Quantum free energy of scalar vibrations on the hyperoctagon lattice at T = 1/4

The infinite hyperoctagon lattice has sites A, B, C and D in each cell (r₁,r₂,r₃). The bonds are A–B, A–C(1,0,0), A–D(0,0,−1), B–C, B–D, C–D(0,1,0) and their translates, where a bare letter means cell 0. Each site has one displacement u, with mass 2 on A and 1 on B, C, D and a pinning energy (1/2)u². Bonds have energy ½κ(u − u′)², with κ = 1 on every bond. With ħ and Boltzmann's constant 1, bound W, the excess of the quantum over the classical free energy per mode.

Bounds are rounded outwards (lower ones down, upper ones up), and the gaps between them come from the printed numbers.

W is the mean of g = T ln(sinh y/y), y = 2√x, over the eigenvalues x = ω² of D, the matrix of force constants with each row divided by the mass of its site. As a sum of T ln(1 + x/ν²) over Matsubara frequencies ν, g(x) has derivatives of alternating sign. The absolute entries of D map the site weights (1, 2, 2, 2) to (5, 13, 13, 13), at most 13/2 times as much, so x ≤ 13/2, and pinning gives x ≥ 1/2.

Site A has three springs to mass 1, so Dᵢᵢ = 2 and (D²)ᵢᵢ = 2² + 3×1/2 = 11/2.
Each of the three sites B, C and D has one spring to mass 2 and two springs to mass 1, so Dᵢᵢ = 4 and (D²)ᵢᵢ = 4² + 1/2 + 2×1 = 37/2.

For k = 0, 1, …, the moments mₖ = ⟨xᵏ⟩ begin 1, 7/2, 61/4, 299/4, 3125/8, 16963/8, 188725/16, 1067675/16. The means of (13/2 − x)xᵏ begin 3, 15/2, 195/8, 381/4, 6699/16, 15897/8. Those of (x − 1/2)xᵏ begin 3, 27/2, 537/8, 1413/4, 30801/16, 85881/8, and with both factors 6, 165/8, 1329/16, 5937/16.

A Gauss, Radau or Lobatto rule replaces the spectrum by a few weighted nodes with the same moments up to order K, fixing none, one or both ends of x's range as nodes. The others are the roots of a polynomial that is orthogonal under the weight which vanishes at those ends. The rule integrates a Hermite interpolant of g, whose remainder has one sign, so rules with a node at 1/2 give lower bounds and the others upper bounds.
K = 1: Lobatto gives (1/2) g(1/2) + (1/2) g(13/2) ≈ 0.039 + 0.347, so W ≥ 0.386.
   Gauss gives g(7/2), so W ≤ 0.433.
K = 2: Radau gives (1/4) g(1/2) + (3/4) g(9/2) ≈ 0.0196 + 0.3945, so W ≥ 0.4141.
   Radau gives (3/4) g(5/2) + (1/4) g(13/2) ≈ 0.24676 + 0.17355, so W ≤ 0.4204.
K = 3: Lobatto gives (15/94) g(1/2) + 0.6670 g(55/16) + (17/98) g(13/2) ≈ 0.0125 + 0.2841 + 0.1204, so W ≥ 0.4170.
   Gauss, from the roots of 16x² − 114x + 155, gives 0.5180 g((57 − √769)/16) + 0.4820 g((57 + √769)/16) ≈ 0.1311 + 0.2871, so W ≤ 0.4182.
K = 4: Radau, from the roots of 136x² − 1092x + 1871, gives (41/453) g(1/2) + 0.518726 g(2.47831) + 0.390766 g(5.55110) ≈ 0.007095 + 0.169442 + 0.241179, so W ≥ 0.41771.
   Radau, from the roots of 40x² − 244x + 285, gives 0.4180 g((61 − √871)/20) + 0.47657 g((61 + √871)/20) + (41/389) g(13/2) ≈ 0.09297 + 0.25179 + 0.07317, so W ≤ 0.41793.
K = 5: Lobatto, from the roots of 692x² − 4866x + 7147, gives (403/6516) g(1/2) + 0.451385 g(2.08989) + 0.409638 g(4.94190) + (489/6340) g(13/2) ≈ 0.004848 + 0.127895 + 0.231524 + 0.053543, so W ≥ 0.417810.
   Gauss, from the roots of 82x³ − 872x² + 2687x − 2236, gives 0.314135 g(1.34492) + 0.390369 g(3.50558) + 0.295496 g(5.78365) ≈ 0.060882 + 0.168894 + 0.188081, so W ≤ 0.417857.
K = 6: Radau, from the roots of 8802x³ − 99944x² + 339351x − 327268, gives 0.031607 g(1/2) + 0.352124 g(1.64873) + 0.35168 g(3.853) + 0.2645848 g(5.853026) ≈ 0.0024777 + 0.0815046 + 0.1639446 + 0.1699143, so W ≥ 0.417841.
   Radau, from the roots of 2418x³ − 23848x² + 67855x − 52644, gives 0.27702635 g(1.2689261) + 0.3629049 g(3.154242) + 0.317465 g(5.43953) + 0.042603682 g(13/2) ≈ 0.05100381 + 0.14430429 + 0.19296558 + 0.02957534, so W ≤ 0.417850.

Gaps are relative to the last row's midpoint, W ≈ 0.418.
K | W ≥ | W ≤ | gap/W
6 | 0.4178412 | 0.4178491 | 0.0019%
7 | 0.4178451 | 0.4178470 | 0.00045%
8 | 0.41784636 | 0.41784666 | 7.2×10⁻⁵%
These rules and 16 exact moments took 0.1 s. The Wigner–Kirkwood series begins 7/12 − 61/180 + 1196/2835 − 125/189 ≈ 0.004938, with growing terms from the second on. At K = 8, knowing only x ≤ 13 gives W ≤ 0.41784678, and having no ceiling W ≤ 0.41784692, which multiply the gap by 1.4 and 1.9. A floor of 0 in place of 1/2 gives W ≥ 0.41784626, which multiplies it by 1.3.

Doubling the mass of every A changes the moments to 1, 13/4, 113/8, 1105/16, 11465/32, …, and K = 8 then gives 0.38845090 ≤ W′ ≤ 0.38845141. The reduced isotopic partition-function ratio r per A has ln r = 4(W − W′)/T, so 0.470319 ≤ ln r ≤ 0.470333, where Bigeleisen and Mayer's first-order formula gives 0.667.